A one-dimensional cluster A₂B₂ with contact forces

The real line holds two bosons A of mass 5 and two bosons B of mass 1. H = Σpᵢ²/2mᵢ + Σgᵢⱼδ(xᵢ − xⱼ) over six pairs (ħ = 1), where g(AA) = −3, g(AB) = −2 and g(BB) = −1. Is A₂B₂ stable, and where is the bottom E of its spectrum?

Decimal bounds, including those on the margin of stability, are rounded outwards (lower ones down, upper ones up). Percentages come from the printed bounds.

A pair of reduced mass μ has the cusp exp(−κ|x|), with κ = −μg: κ(AA) = 3 × 5/2 = 15/2, κ(AB) = 2 × 5/6 = 5/3 and κ(BB) = 1 × 1/2 = 1/2. So A₂ is bound at −½ × 15/2 × 3 = −45/4, AB is bound at −½ × 5/3 × 2 = −5/3 and B₂ is bound at −½ × 1/2 × 1 = −1/4.

Hall–Post: the internal kinetic energy is the sum of the pairs' relative ones with weights (mᵢ + mⱼ)/12, and each weight divides that pair's energy. That gives E ≥ −(45/4)/(5/6) − 4 × (5/3)/(1/2) − (1/4)/(1/6) = −85/3 ≥ −28.3334.

Barta: E is at least the least Hψ/ψ of any positive ψ. The product ψ of the six cusps cancels every δ, and decays in each gap at the rate a = Σκ of the pairs spanning it. With vᵢ = −∂ᵢ ln ψ/mᵢ, the four orderings up to reflection have
ordering | a | v | Hψ/ψ = −Σ½mv² | probability
AABB | 65/6, 20/3, 23/6 | −13/6, 5/6, 17/6, 23/6 | −845/72 − 125/72 − 289/72 − 529/72 = −149/6 | 0.3963
ABAB | 65/6, 34/3, 23/6 | −13/6, −1/2, 3/2, 23/6 | −845/72 − 1/8 − 45/8 − 529/72 = −149/6 | 0.2331
ABBA | 65/6, 34/3, 65/6 | −13/6, −1/2, 1/2, 13/6 | −845/72 − 1/8 − 1/8 − 845/72 = −427/18 | 0.0412
BAAB | 23/6, 34/3, 23/6 | −23/6, −3/2, 3/2, 23/6 | −529/72 − 45/8 − 45/8 − 529/72 = −467/18 | 0.3294
The least value, in BAAB, proves E ≥ −467/18 ≥ −25.9445. The probabilities go as 1/Πa, halved for ABBA and BAAB with no separate mirror image, and averaging with their unrounded values gives E ≤ −25.1534.

The v need not be a gradient. Squaring ∂ᵢ + mᵢvᵢ proves E ≥ −max Σ½mv² whenever the separation speeds of two neighbours, before and after their exchange, add up to at least −2g: 6 for AA, 4 for AB and 2 for BB. The optimum rounds to this, with v reversed and negated in mirror images.
ordering | v | Σ½mv²
AABB | −2.18, 0.82, 2.87, 3.87 | 25.1689
ABAB | −2.2, −0.43, 1.52, 3.79 | 25.1505
ABBA | −2.23, −0.5, 0.5, 2.23 | 25.1145
BAAB | −3.73, −1.5, 1.5, 3.73 | 25.1629
In AABB, for instance, AA has 2 × 3 = 6, AB has 2.05 + 1.95 = 4 with ABAB and BB has 2 × 1 = 2. Hence E ≥ −25.1689.

For an upper bound, let the rate in a gap depend freely on the two groups that it separates: a = 10.9 for A–AB₂, 3.8 for B–A₂B, 6.7 for A₂–B₂ and 11.3 for AB–AB.
ordering | probability | v | Σ½mv² | contacts Σga
AABB | 0.3927 | −2.18, 0.84, 2.9, 3.8 | 25.07 | −32.7 − 13.4 − 3.8 = −49.9
ABAB | 0.2328 | −2.18, −0.4, 1.5, 3.8 | 24.81 | −21.8 − 22.6 − 7.6 = −52
ABBA | 0.0406 | −2.18, −0.4, 0.4, 2.18 | 23.92 | −21.8 − 11.3 − 21.8 = −54.9
BAAB | 0.3339 | −3.8, −1.5, 1.5, 3.8 | 25.69 | −7.6 − 33.9 − 7.6 = −49.1
The unrounded entries give E ≤ −25.1557, and sums of 3, 8 and 24 such functions, with identical particles told apart and then symmetrized, give −25.1564, −25.1573 and −25.1577 (0.83 s).

Against E ≤ −25.1577, relative gaps are 13% for Hall–Post, 3.1% for Barta and 0.011% for the unrounded v, whose bound is −25.1605 (10 ms). Uncertified, the optimum's multipliers (and the trial state) give probability 0.390 (0.392) to AABB, 0.340 (0.336) to BAAB and 0.231 (0.232) to ABAB, the trial state's three likeliest orderings, while ⟨δ⟩ is 8.06 (8.07) for AA, 3.02 (3.02) for AB and 1.97 (1.96) for BB.

The same bound on the fragments gives thresholds of at least −17.2764 for B + A₂B, −23/2 for A₂ + B₂, at least −4.3849 for A + AB₂ and −10/3 for AB + AB. So A₂B₂ is stable, by at least 7.8813, or about 31% of |E|.